Weighted clusters for the spin-1 bilinear-biquadratic model on the tetragonal lattice, J = (1, 0.8), b = 1.5

Spins 1 sit on the infinite tetragonal lattice (square layers in a simple stack). Its 3D cell has one site (A), and A(1,0,0) is A shifted by (1,0,0) cells. Each cell's three bonds form two symmetry classes:
class 1, J₁ = 1: A–A(1,0,0), A–A(0,1,0) (in a layer, making sheets)
class 2, J₂ = 0.8: A–A(0,0,1) (between layers, making chains)
H = Σ J [Sᵢ·Sⱼ + b (Sᵢ·Sⱼ)²] counts each bond once, with b = 1.5 and ħ = 1. Bound the ground-state energy per site, e.

Bounds are rounded outwards (lower ones down, upper ones up). Unless stated otherwise, gaps and percentages come from the printed numbers.

Let c₁, c₂ be the means of ⟨S·S⟩ over each class and q₁, q₂ those of ⟨(S·S)²⟩ over each class. Then e = 2c₁ + 0.8 c₂ + 3q₁ + 1.2 q₂. One bond has S·S = −2, −1, 1 at total spin 0, 1, 2, with levels 4, 0.5, 2.5 in class 1; 3.2, 0.4, 2 in class 2. Term by term, e ≥ 2 × 0.5 + 0.4 = 1.4000.

Any state bounds e from above. These repeat a unit along the given cell vectors, perhaps with commuting or disjoint gates on top, so that interval arithmetic can evaluate them on the infinite lattice.
optimized unit | repeated by | e ≤
two unentangled spins | (1,1,0) (1,0,1) (0,1,1) | 4.2 + 10⁻⁶
one 8-site cluster | (2,0,0) (0,2,0) (0,0,2) | 4.0547
one 10-site and one 6-site cluster joined by four 3-site and two 2-site gates | (2,2,0) (2,−1,1) (1,−1,−2) | 3.9853

For Anderson's cluster bound, spread one cell's total couplings, 2 for c₁, 0.8 for c₂, 3 for q₁ and 1.2 for q₂, over the matching terms in a cluster, to make an operator W. Averaged over its symmetry copies, ⟨W⟩ = e in the ground state, so e ≥ λ for its lowest eigenvalue λ. The weights can be tuned, and other terms added with weights that cancel over equivalent places, since neither changes that average. These are six of 31 clusters tried with tuned weights, each the best trade-off of bound and simplicity in its size range, except V, picked as a weaker contrast:
I, a class-2 bond with two of its ten neighbours: A, A(0,0,1), A(0,1,0), A(0,−1,0)
II, a square with one of its 16 neighbours: A, A(1,0,0), A(1,0,1), A(0,0,1), A(−1,0,0)
III, A with its six neighbours: A, A(0,0,1), A(0,0,−1), A(1,0,0), A(−1,0,0), A(0,1,0), A(0,−1,0)
IV, a hexagon with two of its 20 neighbours: A, A(1,0,0), A(1,1,0), A(1,1,1), A(0,1,1), A(0,0,1), A(0,1,0), A(1,0,1)
V, a class-1 square with four of its 16 neighbours: A, A(1,0,0), A(1,1,0), A(0,1,0), A(0,0,1), A(0,0,−1), A(1,1,1), A(1,1,−1)
VI, a class-1 bond with eight of its ten neighbours: A, A(1,0,0), A(−1,0,0), A(0,0,1), A(0,0,−1), A(1,0,1), A(1,0,−1), A(0,1,0), A(0,−1,0), A(2,0,0)

The table has certified lower bounds on e, with the number of free weights in brackets. The gap is from a row's best bound to the best trial state's energy, relative to 1.6147, that state's depth below the infinite-temperature energy 5.6.
cluster | sites | bonds by class | equal weights | tuned weights | added pair terms | added four-site terms | gap | seconds
I | 4 | 2+1 | 2.3289 | none free | none free | none free | 103% | <0.1
II | 5 | 3+2 | 2.4056 | 2.4242 (6) | 2.4244 (10) | 2.4244 (11) | 97% | <0.1
III | 7 | 4+2 | 3.2296 | none free | none free | none free | 47% | 0.1
IV | 8 | 8+4 | 3.1998 | none free | none free | none free | 49% | <0.1
V | 8 | 4+4 | 2.9195 | none free | 2.9528 (4) | none free | 64% | 0.3
VI | 10 | 7+4 | 2.9412 | 3.2916 (10) | 3.3254 (28) | not run | 41% | 15
On VI, tuned weights close 34% of the gap from 2.9412 and added pair terms 3.2%. The 7 sites of III beat the 8 of V by 0.2768.

Number the sites of VI from 1 to 10. Each row's terms share its weight evenly.
for | terms | equal weight | mean in a ground state of that W | tuned weight
c₁ | 1–2 | 2/7 | −0.154 | 0.576
c₁ | 1–3 | 2/7 | −0.593 | 0.445
c₁ | 1–8, 1–9 | 4/7 | −0.593 | 0.89
c₁ | 2–10 | 2/7 | −0.901 | 0.031
c₁ | 4–6, 5–7 | 4/7 | −0.846 | 0.058
c₂ | 1–4, 1–5 | 0.4 | −0.114 | 0.751
c₂ | 2–6, 2–7 | 0.4 | −0.398 | 0.049
q₁ | 1–2 | 3/7 | 1.168 | 0.992
q₁ | 1–3 | 3/7 | 1.020 | 0.574
q₁ | 1–8, 1–9 | 6/7 | 1.020 | 1.147
q₁ | 2–10 | 3/7 | 1.006 | 0.198
q₁ | 4–6, 5–7 | 6/7 | 1.006 | 0.089
q₂ | 1–4, 1–5 | 0.6 | 1.131 | 0.888
q₂ | 2–6, 2–7 | 0.6 | 1.091 | 0.312
Equal weights let c₁ be −0.901 on 2–10 but −0.154 on the equivalent 1–2. Tuning gives these two terms the weights 0.031 and 0.58, and both means become −0.439 in a mixture of the tuned W's lowest states. For total Sᶻ = 0, 1, 2, 3, 4, W's lowest levels are 3.2915, 3.2915, 3.3005, 3.3057, 3.3376, and no other sector goes below the least of them. With these rounded weights, interval Cholesky factorization proves W ≥ 3.2915, so e ≥ 3.2915. The table's 3.2916 comes from a separate certificate, with the weights tuned to seven decimals.

That optimum still tells apart operators that the lattice makes equivalent. Added terms equalize the sets (a), (b) and (c) in turn, each the best of up to four tried, using nine of the 18 further free weights.
set | added terms | mean just before its turn | weight
(a) | (S·S)² on 1–6, 1–7 | 1.448 | −0.039
(a) | (S·S)² on 2–4, 2–5 | 1.922 | 0.042
(a) | (S·S)² on 3–4, 3–5 | 1.746 | 0.006
(a) | (S·S)² on 4–8, 4–9, 5–8, 5–9 | 1.746 | 0.011
(a) | (S·S)² on 6–10, 7–10 | 1.505 | −0.02
(b) | S·S on 1–6, 1–7 | 0.022 | 0.091
(b) | S·S on 2–4, 2–5 | −0.054 | −0.008
(b) | S·S on 3–4, 3–5 | −0.101 | −0.02
(b) | S·S on 4–8, 4–9, 5–8, 5–9 | −0.089 | −0.039
(b) | S·S on 6–10, 7–10 | −0.378 | −0.024
(c) | (S·S)² on 4–5 | 2.773 | 0.007
(c) | (S·S)² on 6–7 | 2.350 | −0.007
The 14 earlier weights are now 0.554, 0.447, 0.894, 0.042, 0.063, 0.683, 0.117, 0.933, 0.587, 1.175, 0.172, 0.133, 0.901, 0.299. With this rounding, W ≥ 3.3179, so e ≥ 3.3179, a gain of 0.0264. With unrounded weights, the three steps bring 63%, 32% and 5% of the gain. The table's 3.3254 comes from a separate certificate, with all 28 free weights tuned to seven decimals.

The best lower bound is the table's entry for VI with added pair terms, whose certificate isn't printed. So 3.3254 ≤ e ≤ 3.9853, which is 0.2147 to 0.8746 below the unentangled state's 4.2. Diagonalizing 12 sites with periods (2,0,−1) (1,1,2) (0,2,−1) gives an uncertified 3.5130.
uncertified mean | optimum of cluster VI | best trial state | difference × coefficient in e
c₁ | −0.4401 | −0.1865 | 0.5072
c₂ | −0.1749 | −0.0330 | 0.1135
q₁ | 1.0264 | 1.0383 | 0.0357
q₂ | 1.0553 | 1.0580 | 0.0032
The last column adds up to 0.6596, which differs from cluster VI's gap of 0.6599 owing to rounding.

Reusing cluster III, without added terms, at other values of b gives these bounds, beside its uncertified means:
b | e ≥ | c₁ | c₂ | q₁ | q₂
0 | −3.2714 | −1.19 | −1.12 | 2.21 | 2.12
0.5 | −0.3074 | −1.14 | −1.09 | 2.04 | 2.01
1 | 1.8278 | −0.53 | −0.25 | 1.09 | 1.14
2 | 4.6305 | −0.43 | −0.14 | 1.00 | 1.00
2.5 | 6.0311 | −0.43 | −0.14 | 1.00 | 1.00
3.5 | 8.8317 | −0.42 | −0.15 | 1.00 | 1.00
Used as a trial state at another b, the original ground state has energy e + (2q₁ + 0.8 q₂)(b − 1.5), which can't be below that row's bound. Since e ≤ 3.9853, b = 0.5 gives 2q₁ + 0.8 q₂ ≤ (−0.3074 − 3.9853)/(−1) ≤ 4.293.